Building Bazley's bound for ¹Σg⁺, ³Σu⁺ and ¹Σu⁺ in Li₂H₂⁶⁺ (line with spacings R, 3R/2 and R, R = 1.25 bohr)

Two electrons move in the continuum around fixed nuclei: H(1), Li(1), Li(2) and H(2) lie on a line in that order, with spacings R, 3R/2 and R, where R = 1.25. In atomic units Ĥ = h₁ + h₂ + 1/r₁₂, with h = −∇²/2 − 1/r_H(1) − 3/r_Li(1) − 3/r_Li(2) − 1/r_H(2). Energies omit the nuclear repulsion, 2·3/1.25 + 9/1.875 + 2·3/3.125 + 1/4.375 ≈ 11.749. The point group is D∞h, of whose rotations about the z axis only multiples of 45° are used to sort the states. In each of the sectors ¹Σg⁺ (totally symmetric), ³Σu⁺ (transforming like z) and ¹Σu⁺, the levels are E₀ ≤ E₁ ≤ …, with each multiplet counted once. Which configurations carry the lower bound on E₀?

Bounds are rounded outwards (lower ones down, upper ones up), and M's diagonal is rounded up with a margin. Gaps and percentages come from the printed numbers.

The states of h below −1.72 are counted by the eigenvalues above 1 of its Birman–Schwinger kernel. Expanding that in 2024 Sturmians, with a bound on the rest, shows that eigenvalue number 24 is at most 0.957, so there are only 23: 5×σg + 4×σu + 3×πu + 2×πg + δg + δu. Gaussian orbitals |i⟩ approximate those, and 2×σg + πu + σu + πg more, marked °, allow for correlation. Bounds on their residuals prove h ≥ Σ eᵢ|i⟩⟨i| − 1.72(1 − P), where P projects on all 30. These are the main ones used below, with their radius about the centre of charge, their mean inverse distance from each kind of centre (which shows where they sit) and their e:

orbital | √⟨r²⟩ | ⟨1/r_H(1)⟩ | ⟨1/r_Li(1)⟩ | e
1σg | 1.06 | 0.55 | 1.73 | −7.334
1σu | 1.11 | 0.57 | 1.82 | −7.111
2σg | 1.55 | 0.67 | 0.84 | −3.950
2σu | 2.2 | 0.85 | 0.69 | −3.488
3σg | 2.0 | 0.55 | 0.78 | −3.344
4σg | 2.4 | 0.55 | 0.58 | −2.384
5σg | 3.5 | 0.36 | 0.40 | −1.879
4σu | 3.5 | 0.42 | 0.42 | −1.845
6σg° | 1.9 | 0.54 | 1.09 | −0.973
7σg° | 2.4 | 0.62 | 1.30 | −0.842
5σu° | 2.6 | 0.60 | 1.14 | −0.669

Without repulsion a configuration has its bare energy, the sum of its e. A state with an electron outside P is only known to lie above −7.334 − 1.72 = −9.054, a ceiling on every bound from these orbitals. Bazley's projection restores part of the repulsion: by Cauchy–Schwarz, 1/r₁₂ is at least the operator that is (Q r₁₂ Q)⁻¹ on a set Q of configurations and 0 elsewhere, so that replacement lowers every level. A bound is set either by an eigenvalue of the matrix inside Q or by something left outside. Q starts from the lowest configuration. Each later step adds the lowest one outside if that holds the bound down, and otherwise the one that gains most at that step. The first few give a certificate: with their bare energies D on a diagonal and a rounded matrix M ≥ Q r₁₂ Q, completing squares in D + M⁻¹ − x leaves as many negative ones as there are eigenvalues below x. That is done with the exact M⁻¹ and shown rounded, without terms under 0.0005, and rounding M and x can leave it a little below the table's row for the same configurations. The conclusions use each table's last row, and not these short certificates.

¹Σg⁺ has 7·8/2 (σg⊗σg) + 5·6/2 (σu⊗σu) + 4·5/2 (πu⊗πu) + 3·4/2 (πg⊗πg) + 1·2/2 (δg⊗δg) + 1·2/2 (δu⊗δu) = 61 configurations. From above, 256 correlated Gaussians give −13.9449, which leaves 0.7231 to recover from bare (1σg)².

added to Q | its bare energy | bound set by | E₀ ≥ | recovered
(1σg)² | −7.334 − 7.334 = −14.668 | (1σu)² | −14.222 | 61.7%
(1σu)² | −7.111 − 7.111 = −14.222 | Q's matrix | −13.982 | 94.9%
1σg 2σg | −7.334 − 3.950 = −11.284 | Q's matrix | −13.972 | 96.3%
1σg 4σg | −7.334 − 2.384 = −9.718 | Q's matrix | −13.969 | 96.7%
1σg 3σg | −7.334 − 3.344 = −10.678 | Q's matrix | −13.967 | 96.9%
1σg 5σg | −7.334 − 1.879 = −9.213 | Q's matrix | −13.966 | 97.1%
1σg 7σg° | −7.334 − 0.842 = −8.176 | Q's matrix | −13.964 | 97.4%
all 61 |  | Q's matrix | −13.958 | 98.2%

For the first three, with x = −13.972:

rows of M | rows of M⁻¹, to four decimals | diagonal of D + M⁻¹ − x
1.321  −0.617  0.181 | 0.9606  0.4272  −0.0298 | 0.2646
−0.617  1.367  −0.293 | 0.4272  0.9507  0.1230 | 0.7007
0.181  −0.293  1.636 | −0.0298  0.1230  0.6366 | 3.3246

The quadratic form is about 3.325(v₃ − 0.009v₁ + 0.037v₂)² + 0.696(v₂ + 0.615v₁)² + 0.0008v₁². Outside Q nothing is below 1σg 3σg at −10.678, so E₀ ≥ −13.972. Ignoring everything outside Q, (1σg)² alone, with its own ⟨r₁₂⟩, would give the false −14.668 + 1/1.320 ≈ −13.910. Using only M's diagonal would give −13.911, which is 0.0339 above the upper bound.

³Σu⁺ has 7·5 (σg⊗σu) + 4·3 (πu⊗πg) + 1·1 (δg⊗δu) = 48 configurations. From above, 128 correlated Gaussians give −13.9042, which leaves 0.5408 to recover from bare 1σg 1σu.

added to Q | its bare energy | bound set by | E₀ ≥ | recovered
1σg 1σu | −7.334 − 7.111 = −14.445 | Q's matrix | −13.936 | 94.1%
1σu 2σg | −7.111 − 3.950 = −11.061 | Q's matrix | −13.923 | 96.5%
1σu 4σg | −7.111 − 2.384 = −9.495 | Q's matrix | −13.920 | 97.1%
1σg 2σu | −7.334 − 3.488 = −10.822 | Q's matrix | −13.917 | 97.6%
1σu 6σg° | −7.111 − 0.973 = −8.084 | Q's matrix | −13.916 | 97.8%
1σg 5σu° | −7.334 − 0.669 = −8.003 | Q's matrix | −13.915 | 98.0%
1σg 4σu | −7.334 − 1.845 = −9.179 | Q's matrix | −13.914 | 98.2%
all 48 |  | Q's matrix | −13.912 | 98.6%

For the first three, with x = −13.921:

rows of M | rows of M⁻¹, to four decimals | diagonal of D + M⁻¹ − x
1.963  −0.324  −0.108 | 0.5287  0.1038  0.0391 | 0.0047
−0.324  1.784  −0.355 | 0.1038  0.5979  0.0931 | 3.4579
−0.108  −0.355  2.400 | 0.0391  0.0931  0.4322 | 4.8582

The quadratic form is about 4.858(v₃ + 0.008v₁ + 0.019v₂)² + 3.456(v₂ + 0.030v₁)² + 0.0013v₁². Outside Q nothing is below 1σg 2σu at −10.822, so E₀ ≥ −13.921, against the table's −13.920.

¹Σu⁺ has 7·5 (σg⊗σu) + 4·3 (πu⊗πg) + 1·1 (δg⊗δu) = 48 configurations. From above, 256 correlated Gaussians give −12.7169, which leaves 1.7281 to recover from bare 1σg 1σu.

added to Q | its bare energy | bound set by | E₀ ≥ | recovered
1σg 1σu | −7.334 − 7.111 = −14.445 | Q's matrix | −13.071 | 79.5%
1σu 3σg | −7.111 − 3.344 = −10.455 | Q's matrix | −13.044 | 81.1%
1σg 2σu | −7.334 − 3.488 = −10.822 | Q's matrix | −13.016 | 82.7%
1σu 7σg° | −7.111 − 0.842 = −7.953 | Q's matrix | −13.008 | 83.2%
1σg 5σu° | −7.334 − 0.669 = −8.003 | Q's matrix | −12.999 | 83.7%
1σg 4σu | −7.334 − 1.845 = −9.179 | Q's matrix | −12.989 | 84.3%
1σu 5σg | −7.111 − 1.879 = −8.990 | Q's matrix | −12.974 | 85.1%
all 48 |  | Q's matrix | −12.907 | 89.0%

For the first three, with x = −13.019:

rows of M | rows of M⁻¹, to four decimals | diagonal of D + M⁻¹ − x
0.729  −0.185  −0.149 | 1.4417  0.1653  0.1371 | 0.0157
−0.185  2.058  −0.535 | 0.1653  0.5375  0.1412 | 3.1015
−0.149  −0.535  2.211 | 0.1371  0.1412  0.4957 | 2.6927

The quadratic form is about 3.101(v₂ + 0.053v₁ + 0.046v₃)² + 2.686(v₃ + 0.048v₁)² + 0.0006v₁². Outside Q nothing is below 1σu 2σg at −11.061, so E₀ ≥ −13.019, against the table's −13.016.

Taking out of the full Q every configuration with an orbital of one symmetry lowers the bounds by:

orbitals | ¹Σg⁺ | ³Σu⁺ | ¹Σu⁺
σg | 0.710 (to bare (1σg)²) | 0.533 (to bare 1σg 1σu) | 1.538 (to bare 1σg 1σu)
σu | 0.264 (to bare (1σu)²) | 0.533 (to bare 1σg 1σu) | 1.538 (to bare 1σg 1σu)
πu | 0.004 | under 0.001 | 0.037
πg | 0.001 | under 0.001 | 0.037
δg | under 0.001 | under 0.001 | under 0.001
δu | under 0.001 | under 0.001 | under 0.001

The full bounds took 29 s. In the vector that attains each (uncertified), the slack comes from the projected repulsion and from replacing h by e. Those two parts reach from the unrounded bound up to that vector's own true energy, and so need not add up to the gap to the Gaussians' upper bound. That gap is also given relative to the ionization energy (the ion's ground energy, from a separate trial function, less this level's upper bound: −7.333 + 13.944 = 6.611 for ¹Σg⁺, −7.333 + 13.904 = 6.571 for ³Σu⁺, −7.333 + 12.716 = 5.383 for ¹Σu⁺).

sector | leading weights | true − projected repulsion | ⟨h₁ + h₂⟩ − bare | gap
¹Σg⁺ | (1σg)² 0.704, (1σu)² 0.294, 1σg 2σg 0.00091 | 0.5876 − 0.5743 = 0.0133 | 0.0026 | 0.0131 (0.20%)
³Σu⁺ | 1σg 1σu 0.998, 1σu 2σg 0.00086, 1σg 2σu 0.00014 | 0.5343 − 0.5296 = 0.0047 | 0.0027 | 0.0078 (0.12%)
¹Σu⁺ | 1σg 1σu 0.987, 1σu 3σg 0.0048, 1σg 2σu 0.0039 | 1.7108 − 1.4839 = 0.2269 | 0.0050 | 0.1901 (3.5%)